Relaxation rate of a birth–death process with inflow

A count n = 0, 1, 2, … rises by one at rate b(n) = 16 (inflow) and falls by one at rate d(n) = 3n + 0.05n(n − 1)(n − 2) (decay + three-body loss). Bound the generator's gap Δ, with no cut-off on n.

Bounds are rounded outwards (lower ones down, upper ones up), and the constant B in Hardy's inequality is rounded up. Percentages come from the printed bounds.

For any observable f, the differences f(n+1) − f(n) decay under a tridiagonal matrix whose row n is −d(n), a(n) = b(n) + d(n+1), −b(n+1). Constants drop out, so its lowest level is Δ. A positive trial vector with successive ratios v(n) gives Chen's Barta-type bound Δ ≥ inf κ(n), κ = a(n) − d(n)/v(n−1) − b(n+1)v(n).
With v = 1, κ = 0.15n² − 0.15n + 3, and runs 3, 3, 3.3, 3.9, 4.8, 6, …. Its least value is at n = 0, so Δ ≥ 3.

From π(n+1)/π(n) = b(n)/d(n+1), the equilibrium π runs 0.0076, 0.040, 0.107, 0.185, 0.224, 0.199, 0.133, 0.067, 0.026, 0.0081, …, with median 4. Hardy's inequality gives Δ ≥ 1/(4B), where B is the largest product of a tail's probability and the resistance Σ1/(πb) between it and the median. From the unrounded π, the largest on each side are 0.155 × 0.920 for n ≤ 2 and 0.237 × 0.593 for n ≥ 6. So Δ ≥ 1/(4 × 0.143) ≥ 1.74.

To force κ ≥ x, take p(n) = b(n+1)v(n) from the pivots p(n) = a(n) − x − b(n)d(n)/p(n−1):
n | b | d | a | p at x = 4.9, rounded down | at 5, up
0 | 16 | 0 | 19 | 14.1 | 14
1 | 16 | 3 | 22 | 13.69 | 13.58
2 | 16 | 6 | 25.3 | 13.38 | 13.24
3 | 16 | 9.3 | 29.2 | 13.17 | 12.97
4 | 16 | 13.2 | 34 | 13.06 | 12.72
5 | 16 | 18 | 40 | 13.04 | 12.36
6 | 16 | 24 | 47.5 | 13.15 | 11.44
7 | 16 | 31.5 | 56.8 | 13.57 | 7.745
8 | 16 | 40.8 | 68.2 | 15.19 | −21.08
9 | 16 | 52.2 | 82 | 22.11 | –
10 | 16 | 66 | 98.5 | – | –
As p(9) ≥ b(10), continue with v = 1. Then κ(10 + j) − 4.9 ≥ 0.15j² + 2.85j + 11.6 ≥ 0, so Δ ≥ 4.9. The pivot −21.08 shows that a finite block has a level at or below 5, so Δ ≤ 5.

The same two tests, with x optimized:
pivots kept | tail v | Δ ≥ | Δ ≤ | width over the best upper bound | seconds
2 | 1 | 2.99 | 13.5 | 214% | 0.04
4 | 1 | 3.57 | 8.12 | 93% | 0.04
6 | 1 | 4.43 | 5.85 | 29% | 0.03
7 | 1 | 4.72 | 5.33 | 12% | 0.02
9 | 1 | 4.901 | 4.960 | 1.2% | 0.03
11 | 1 | 4.91633 | 4.9185 | 0.044% | 0.04
13 | 1 | 4.91677 | 4.91681 | <0.001% | 0.04

So 4.91677 ≤ Δ ≤ 4.91681, a width of under 0.001% of the upper bound. Hardy reaches 35% of that bound, and v = 1 reaches 61%. The test function n has ⟨b⟩/Var n ≈ 16.0/3.08, about 1.06 times that bound (uncertified).